Five particles on a line with contact forces, of masses 1, 1, 1, 1 and ∞

In the 1D continuum (ħ = 1), five particles with masses 1, 1, 1, 1 and ∞ have
H = p₁²/2 + p₂²/2 + p₃²/2 + p₄²/2 − 3δ(x₁₂) − 3δ(x₁₃) − 2δ(x₁₄) − 2δ(x₁₅) − 3δ(x₂₃) − 2δ(x₂₄) − 2δ(x₂₅) − 2δ(x₃₄) − 2δ(x₃₅).
E is the bottom of the spectrum, with particle 5 fixed, with no exchange symmetry imposed. Here xᵢⱼ = xᵢ − xⱼ.

Final and intermediate bounds are rounded outwards (lower ones down, upper ones up). Percentage gaps come from the printed bounds.

1. Pairs. If the momentum k is conjugate to a separation x, the lowest level of ak² − gδ(x) is −g²/(4a). A sum of such terms is at least the sum of their minima, and repulsions can be dropped. If each particle splits its kinetic energy equally among its attractive pairs, they get a = 1/4, 1/4, 7/24, 1/8, 1/4, 7/24, 1/8, 7/24, 1/8, and E ≥ −(3·9/(1/4) + 3·4/(7/24) + 3·4/(1/8))/4 = −429/7 ≥ −61.29.

2. Local energy. The kinks of ψ = exp(−(1/2)(3|x₁₂| + 3|x₁₃| + 2|x₁₄| + 4|x₁₅| + 3|x₂₃| + 2|x₂₄| + 4|x₂₅| + 2|x₃₄| + 4|x₃₅|)) cancel every δ. With the particles in a given order, ψ decays along each gap at a rate that sums the coefficients across it. Let Q = Σ (change of rate at a particle)²/(its mass). With rates in units of 1/2, Hψ/ψ = −(1/8)Q. Up to symmetry the orders are
12345: rates 12, 18, 18, 12; Q = 12² + 6² + 6² = 216
12354: rates 12, 18, 18, 6; Q = 12² + 6² + 6² = 216
12435: rates 12, 18, 16, 12; Q = 12² + 6² + 2² + 4² = 200
12453: rates 12, 18, 16, 12; Q = 12² + 6² + 2² + 12² = 328
12534: rates 12, 18, 14, 6; Q = 12² + 6² + 8² + 6² = 280
12543: rates 12, 18, 14, 12; Q = 12² + 6² + 2² + 12² = 328
14235: rates 12, 14, 16, 12; Q = 12² + 2² + 2² + 4² = 168
14253: rates 12, 14, 16, 12; Q = 12² + 2² + 2² + 12² = 296
15234: rates 12, 16, 14, 6; Q = 12² + 2² + 8² + 6² = 248
41235: rates 6, 14, 16, 12; Q = 6² + 8² + 2² + 4² = 120
By Barta's inequality a worst order, 12453, gives E ≥ −(1/8)·328 = −41.

3. The same ψ as a trial state. An order's weight is its relative multiplicity (1 unless marked) over the product of its rates:
Σ weights = 1/46656 + 1/23328 + 1/41472 + 1/41472 + 1/18144 + 1/36288 + 1/32256 + 1/32256 + 1/16128 + 1/16128 = 83/217728 ≤ 0.00038121,
Σ weights·Q = 216/46656 + 216/23328 + 200/41472 + 328/41472 + 280/18144 + 328/36288 + 168/32256 + 296/32256 + 248/16128 + 120/16128 = 89/1008 ≥ 0.088293,
so E ≤ −(1/8)·0.088293/0.00038121 ≤ −28.95.

Result: −41 ≤ E ≤ −28.95. Relative to the trial state's total binding, 28.95, the gaps are 112% (equal shares) and 41.6% (local energy). Orders equivalent to 12453 hold 6.3% of ψ², and those equivalent to 15234, with the joint largest weight, hold 16.3%.

The same argument bounds each pair of fragments. Their largest Q add up to one of these values, each shown for one split:
2345 and 1: 9² + 9² = 162
1235 and 4: 10² + 4² + 10² = 216
1234 and 5: 8² + 2² + 2² + 8² = 136
345 and 12: 6² + 2² + 3² + 3² = 58
235 and 14: 7² + 7² + 2² + 2² = 106
234 and 15: 5² + 5² + 4² = 66
123 and 45: 6² + 6² = 72
So the break-up threshold is at least −(1/8)·216 = −27, and the cluster is bound by at least 1.95.

Second case. Five particles with masses 1, 1, 1, 1 and ∞ have
H = p₁²/2 + p₂²/2 + p₃²/2 + p₄²/2 − 3δ(x₁₂) − 3δ(x₁₃) + δ(x₁₄) − 6δ(x₁₅) − 3δ(x₂₃) + δ(x₂₄) − 6δ(x₂₅) + δ(x₃₄) − 6δ(x₃₅) − 3δ(x₄₅).

1. Pairs. If each particle splits its kinetic energy equally among its attractive pairs, they get a = 1/3, 1/3, 1/6, 1/3, 1/6, 1/6, 1/2, and E ≥ −(3·9/(1/3) + 3·36/(1/6) + 9/(1/2))/4 = −747/4 ≥ −186.8.

2. Local energy. The kinks of ψ = exp(−(1/2)(3|x₁₂| + 3|x₁₃| − |x₁₄| + 12|x₁₅| + 3|x₂₃| − |x₂₄| + 12|x₂₅| − |x₃₄| + 12|x₃₅| + 6|x₄₅|)) cancel every δ. With rates in units of 1/2, Hψ/ψ = −(1/8)Q. Up to symmetry the orders are
12345: rates 17, 28, 33, 42; Q = 17² + 11² + 5² + 9² = 516
12354: rates 17, 28, 33, 3; Q = 17² + 11² + 5² + 3² = 444
12435: rates 17, 28, 35, 42; Q = 17² + 11² + 7² + 7² = 508
12453: rates 17, 28, 35, 17; Q = 17² + 11² + 7² + 17² = 748
12534: rates 17, 28, 22, 3; Q = 17² + 11² + 19² + 3² = 780
12543: rates 17, 28, 22, 17; Q = 17² + 11² + 5² + 17² = 724
14235: rates 17, 22, 35, 42; Q = 17² + 5² + 13² + 7² = 532
14253: rates 17, 22, 35, 17; Q = 17² + 5² + 13² + 17² = 772
15234: rates 17, 35, 22, 3; Q = 17² + 13² + 19² + 3² = 828
41235: rates 3, 22, 35, 42; Q = 3² + 19² + 13² + 7² = 588
By Barta's inequality the worst order, 15234, gives E ≥ −(1/8)·828 = −103.5.

3. The same ψ as a trial state.
Σ weights = 1/659736 + 1/47124 + 1/699720 + 1/283220 + 1/31416 + 1/178024 + 1/549780 + 1/222530 + 1/39270 + 1/97020 ≤ 0.00010723,
Σ weights·Q = 516/659736 + 444/47124 + 508/699720 + 748/283220 + 780/31416 + 724/178024 + 532/549780 + 772/222530 + 828/39270 + 588/97020 ≥ 0.074048,
so E ≤ −(1/8)·0.074048/0.00010723 ≤ −86.3.

Result: −103.5 ≤ E ≤ −86.3. Relative to the trial state's total binding, 86.3, the gaps are 116% (equal shares) and 19.9% (local energy). Orders equivalent to 15234 hold 23.7% of ψ², and those equivalent to 12534, with the largest weight, hold 29.7%.

The same argument bounds each pair of fragments. Their largest Q (0 for one without attraction) add up to one of these values, each shown for one split:
2345 and 1: 14² + 16² + 4² = 468
1235 and 4: 18² + 12² + 18² = 792
1234 and 5: 5² + 1² + 7² + 3² = 84
345 and 12: 5² + 13² + 3² + 3² = 212
235 and 14: 15² + 15² = 450
234 and 15: 2² + 4² + 2² + 12² = 168
123 and 45: 6² + 6² + 6² = 108
So the break-up threshold is at least −(1/8)·792 = −99, which is too low for −86.3 to prove binding.